Solvable potentials from below for a three-term power-law potential in three dimensions

A particle in three dimensions has H = −∇² + V with V = r⁴ + 4r + 2/r² (ħ²/2m = 1). E₀ < E₁ < … are its levels among radial states. Bound the first levels from below, each by its own solvable potential, and enclose the spacing E₁ − E₀.

Bounds are rounded outwards (lower ones down, upper ones up). Percentages and bounds on E₁ − E₀ come from the rounded numbers as printed.

Here ∇²ψ = ψ″ + 2ψ′/r, with weight r².

By the min–max principle, V ≥ V₀ + C everywhere puts each level at least C above the matching level of V₀. The best V₀ can differ for each n.

Level n = 0. The isotonic potential V₀ = 1681r²/400 + 3081/(1600r²) has levels eₙ = (41/20)(4n + 99/20). Since
  r²(V − V₀ − 4/5) = r⁶ − 1681r⁴/400 + 4r³ − 4r²/5 + 119/1600 = r(r − 11/10)²[(r − 1/5)²(r + 157/80) + 51r²/80 + 69r/400] + (2617/40000)(r − 1)² + 7173r/200000 + 179/20000 ≥ 0
min–max gives E₀ ≥ 4059/400 + 4/5 = 4379/400.

Level n = 1. The isotonic potential V₀ = 49r²/9 + 2/r² has levels eₙ = (7/3)(4n + 5). Since
  V − V₀ + 13/10 = r⁴ − 49r²/9 + 4r + 13/10 = r(r − 7/5)²(r + 14/5) + (98/225)(r − 837/490)² + 892/30625 ≥ 0
min–max gives E₁ ≥ 21 − 13/10 = 197/10.

Level n = 2. The isotonic potential V₀ = 25r²/4 + 2/r² has levels eₙ = (5/2)(4n + 5). Since
  V − V₀ + 19/6 = r⁴ − 25r²/4 + 4r + 19/6 = (r − 19/12)²(r² + 19r/6 + 24/19) + 7r²/912 + 53r/864 ≥ 0
min–max gives E₂ ≥ 65/2 − 19/6 = 88/3.

Upper bounds. The eigenvalues of H on any two-dimensional subspace, its Ritz values, lie above E₀ and E₁ in turn. Take φ = r⁵ e^(−6r) and the orthogonal χ = (r − 13/12)φ. Matrix elements are taken as (g, Hh) = ∫(g′h′ + Vgh). Averaging over the normalized φ², ⟨rⁿ⁺¹⟩/⟨rⁿ⟩ = (n + 13)/12, so ⟨1/r²⟩ = 12/11, ⟨1/r⟩ = 1, ⟨r⟩ = 13/12, ⟨r²⟩ = 91/72, ⟨r³⟩ = 455/288, ⟨r⁴⟩ = 455/216, ⟨r⁵⟩ = 7735/2592 and ⟨r⁶⟩ = 7735/1728. Then
  (φ, Hφ) = ⟨r⁴ + 4r + 36 − 60/r + 27/r²⟩ = 455/216 + 13/3 + 36 − 60 + 324/11 = 28261/2376
  (φ, Hχ) = ⟨r⁵ − 13r⁴/12 + 4r² + 95r/3 − 105 + 97/r − 117/(4r²)⟩ = 7735/2592 − 5915/2592 + 91/18 + 1235/36 − 105 + 97 − 351/11 = 1099/7128
  (χ, Hχ) = ⟨r⁶ − 13r⁵/6 + 169r⁴/144 + 4r³ + 82r²/3 − 5231r/36 + 893/4 − 559/(4r) + 507/(16r²)⟩ = 7735/1728 − 100555/15552 + 76895/31104 + 455/72 + 3731/108 − 68003/432 + 893/4 − 559/4 + 1521/44 = 228359/114048
  ‖χ‖² = ⟨r² − 13r/6 + 169/144⟩ = 91/72 − 169/72 + 169/144 = 13/144
The Ritz values solve (E − 28261/2376)(E − 228359/10296) = 1207801/4586868, so E₀ ≤ 526235/30888 − √((79421/15444)² + 1207801/4586868) < 11.87 and E₁ ≤ 526235/30888 + √((79421/15444)² + 1207801/4586868) < 22.21.

So 10.94 ≤ E₀ ≤ 11.87 and 19.70 ≤ E₁ ≤ 22.21, which gives 7.83 ≤ E₁ − E₀ ≤ 11.27. Numerically (not certified) the levels are 11.347, 20.978 and 31.868, so the lower bounds 10.94, 19.70 and 29.33 miss by 4.2%, 13% and 26% of the first spacing.